Is there a bond in the 16uφ state of LiH³⁺?

An electron in ℝ³ has H = −½Δ − 3/r_A − 1/r_B in atomic units, with A and B fixed R apart. In ξ = (r_A+r_B)/R and η = (r_B−r_A)/R, the level that becomes 16u in the united atom, 16uφ, has axial angular momentum m = 3, no node in ξ and 12 nodes in η. With its energy E(R), does W = E + 3/R have a well, or dip under its limit at infinite R?

Bounds are rounded outwards (lower ones down, upper ones up), with the well's depth rounded down and distances after "good to" up. The percentage comes from the printed numbers.

The levels 4fφ, 5gφ, … differ only in η nodes and never cross. At large R the first 12 go to A's n = 4 to 14 and B's n = 4, so 16uφ ends at −1/50 on B (in a tie B's state is lower, as it feels the larger neighbour), with n = 5 and parabolic numbers n₁ = 0, n₂ = 1. There W ≈ −1/50 − 45/(2R²) + 675/R³ (uncertified), which attracts at long range through the n = 5 state's dipole in the field of charge 3.

With E = −2p²/R², 2r_Ar_B(H−E) is the sum of X = −∂(ξ²−1)∂ + 9/(ξ²−1) + p²(ξ²−1) − 4Rξ on ξ > 1 and Y = −∂(1−η²)∂ + 9/(1−η²) + p²(1−η²) − 2Rη on |η| < 1. X's lowest eigenvalue α and Y's 13th β grow with p and cancel at the level, so 16uφ lies above a trial energy exactly when α + β > 0 there. On Laguerre and Legendre series, X and Y are diagonal plus a sum of squares. Dropping the squares beyond a cut gives exact floors under α and β, and zeroing the coefficients beyond it gives ceilings.
An uncertified scan of the curve suggests three distances, and their energies the trial value W = −0.016, where p² = 1.5R + 0.008R²:
R = 100, p² ≈ 230.00: α ≥ −338 and β ≥ 380, so α + β ≥ 42.
R = 150, p² ≈ 405.00: α ≤ −504 and β ≤ 502, so α + β ≤ −2.
R = 200, p² ≈ 620.00: α ≥ −671 and β ≥ 673, so α + β ≥ 2.
So W is under −0.016 at 150 but above it at 100 and 200, and has a minimum between. Shorter cuts at N Laguerre and L Legendre terms show how many that takes:
N | L | W(100) ≥ | W(150) ≤ | W(200) ≥ | well? | time
3 | 20 | −0.01363 | −0.01396 | −0.05376 | undecided | 30 ms
3 | 23 | −0.01109 | −0.01545 | −0.03358 | undecided | 30 ms
3 | 26 | −0.01090 | −0.01612 | −0.02289 | undecided | 30 ms
4 | 29 | −0.00832 | −0.01625 | −0.01913 | undecided | 30 ms
4 | 32 | −0.00832 | −0.01626 | −0.01601 | yes | 30 ms
5 | 35 | −0.00813 | −0.01626 | −0.01583 | yes | 30 ms

Closer triples narrow it. W(160) is at least 0.00025 under W(150) and 5.0×10⁻⁵ under W(170). W(162) is at least 1.1×10⁻⁵ under W(160) and 1.3×10⁻⁷ under W(164). W(163) is at least 4.1×10⁻⁸ under W(162.8) and 7.5×10⁻⁸ under W(163.2). So a minimum lies within 0.2 of 163, where W ≤ −0.016537.

Here are more enclosures along 16uφ. The kinetic energy T, and W's slope, which the virial theorem gives as −(W+T)/R from unrounded values, are uncertified.
R | E | W + 1/50 | T | slope
98 | [−0.03803, −0.03802] | [0.01258, 0.01260] | 0.0429 | −0.00036
130 | [−0.03776, −0.03775] | [0.00531, 0.00533] | 0.0305 | −0.00012
160 | [−0.03528, −0.03527] | [0.00347, 0.00348] | 0.0180 | −9.2×10⁻⁶
202 | [−0.03067, −0.03066] | [0.00418, 0.00420] | 0.0159 | −2×10⁻⁷
260 | [−0.02821, −0.02820] | [0.00332, 0.00334] | 0.0210 | −1.7×10⁻⁵
410 | [−0.02590, −0.02589] | [0.00141, 0.00143] | 0.0224 | −9.2×10⁻⁶

To cover the gaps between these points, note that the product RE falls as R grows, with slope −T. So a floor under E at R keeps W ≥ −0.0172 inwards as far as (RE + 3)/(−0.0172):
E(202) ≥ −0.0307 gives RW ≥ −3.2014, good to 187.
E(187) ≥ −0.0321 gives RW ≥ −3.0027, good to 175.
E(175) ≥ −0.03352 gives RW ≥ −2.866, good to 166.7.
E(166.7) ≥ −0.03452 gives RW ≥ −2.754484, good to 160.2.
E(160.2) ≥ −0.03526 gives RW ≥ −2.648652, good to 154.
E(154) ≥ −0.03589 gives RW ≥ −2.52706, good to 147.
E(147) ≥ −0.0366 gives RW ≥ −2.3802, good to 138.4.
E(138.4) ≥ −0.0373 gives RW ≥ −2.16232, good to 126.
E(126) ≥ −0.038 gives RW ≥ −1.788, good to 104.
E(104) ≥ −0.0383 gives RW ≥ −0.9832, good to 58.
E(58) ≥ −0.034 gives RW ≥ 1.028, good to 0.
That is 11 steps. W ≥ −0.01665 takes 28 steps (0.6 s). W ≥ −0.016555 takes 67 steps (1.3 s).

So the least W for R ≤ 202 is in [−0.016555, −0.016537], a gap of 2.5% of the depth 0.000723 that comes next. Leaving the well outwards costs at least 0.000723 hartree, as W(202) ≥ −0.015814. Its bottom is at least 0.0034 above −1/50, so this well is only metastable. The attractive tail suggests another, shallow well beyond R = 410, which isn't examined here.